A particle in a wavy disc with the harmonics 2, 4 and 6

A hard wall follows (1.25ρ cos t, ρ sin t), with ρ = 1 − 0.15 cos 2t − 0.05 cos 4t − 0.05 cos 6t. Bound the lowest eigenvalue λ of the continuum −∇² inside.

Bounds, including those on the sums u and v, are rounded outwards (lower ones down, upper ones up). Percentages come from the printed bounds.

The area is 1.2671875π, so Faber–Krahn gives λ ≥ 4.563. In polar coordinates, these two sums solve −∇²ψ = k²ψ exactly, for k = 2.1 and 2.26:

u = J₀(2.1r) − 0.04 J₂(2.1r) cos 2θ − 0.53 J₄(2.1r) cos 4θ − 17 J₆(2.1r) cos 6θ
v = J₀(2.26r) − 0.25 J₂(2.26r) cos 2θ − 1.1 J₄(2.26r) cos 4θ − 13 J₆(2.26r) cos 6θ

Along the part of the wall that symmetry doesn't repeat, with each term rounded to four decimals and left out if that gives zero:

t | r, θ | u on the wall | v on the wall
0° | 0.937, 0.0° | 0.2419 − 0.0138 − 0.0170 − 0.0187 = 0.1924 | 0.1560 − 0.0946 − 0.0459 − 0.0217 = −0.0062
7.5° | 0.968, 6.0° | 0.2055 − 0.0141 − 0.0174 − 0.0181 = 0.1559 | 0.1177 − 0.0960 − 0.0469 − 0.0210 = −0.0462
15° | 1.044, 12.1° | 0.1151 − 0.0144 − 0.0165 − 0.0103 = 0.0739 | 0.0243 − 0.0967 − 0.0443 − 0.0119 = −0.1286
22.5° | 1.131, 18.3° | 0.0160 − 0.0137 − 0.0094 + 0.0184 = 0.0113 | −0.0754 − 0.0909 − 0.0250 + 0.0212 = −0.1701
30° | 1.192, 24.8° | −0.0504 − 0.0116 + 0.0063 + 0.0620 = 0.0063 | −0.1402 − 0.0760 + 0.0165 + 0.0710 = −0.1287
37.5° | 1.210, 31.5° | −0.0685 − 0.0082 + 0.0244 + 0.0776 = 0.0253 | −0.1575 − 0.0535 + 0.0642 + 0.0887 = −0.0581
45° | 1.189, 38.7° | −0.0463 − 0.0039 + 0.0351 + 0.0439 = 0.0288 | −0.1363 − 0.0257 + 0.0928 + 0.0502 = −0.0190
52.5° | 1.151, 46.2° | −0.0060 + 0.0007 + 0.0348 − 0.0074 = 0.0221 | −0.0971 + 0.0048 + 0.0922 − 0.0085 = −0.0086
60° | 1.121, 54.2° | 0.0262 + 0.0053 + 0.0256 − 0.0422 = 0.0149 | −0.0653 + 0.0355 + 0.0681 − 0.0486 = −0.0103
67.5° | 1.114, 62.6° | 0.0345 + 0.0097 + 0.0104 − 0.0477 = 0.0069 | −0.0570 + 0.0647 + 0.0277 − 0.0549 = −0.0195
75° | 1.126, 71.5° | 0.0216 + 0.0136 − 0.0089 − 0.0189 = 0.0074 | −0.0699 + 0.0902 − 0.0236 − 0.0218 = −0.0251
82.5° | 1.142, 80.7° | 0.0030 + 0.0163 − 0.0270 + 0.0319 = 0.0242 | −0.0882 + 0.1082 − 0.0718 + 0.0366 = −0.0152
90° | 1.150, 90.0° | −0.0053 + 0.0173 − 0.0348 + 0.0593 = 0.0365 | −0.0963 + 0.1147 − 0.0923 + 0.0681 = −0.0058

A fine grid with a bound on the second derivative proves u ≥ 0.0021 and v ≤ −0.0058 on the whole wall. As v(0) = 1, a nodal domain of v lies inside, so λ ≤ 2.26² = 5.1076. If u were negative somewhere inside, that nodal domain would have the level 2.1², and so by Faber–Krahn an area of at least 1.311π. The area 1.2671875π is too small. So u is positive, and by Barta λ ≥ 2.1² = 4.41, which falls short of the first bound. Linear programs for the coefficients, which must leave a margin for the gaps in the grid, give:

highest order | lower | upper | gap/upper | time
0 | 3.94 | 6.59 | 40% | 0.2 s
2 | 4.07 | 5.47 | 26% | 0.3 s
4 | 4.09 | 5.35 | 24% | 0.3 s
8 | 4.53 | 4.97 | 8.9% | 0.4 s
14 | 4.64 | 4.89 | 5.1% | 0.6 s
22 | 4.69 | 4.83 | 2.9% | 0.9 s
34 | 4.724 | 4.802 | 1.6% | 1.4 s

The best lower bound, 4.724, beats Faber–Krahn by 3.5%.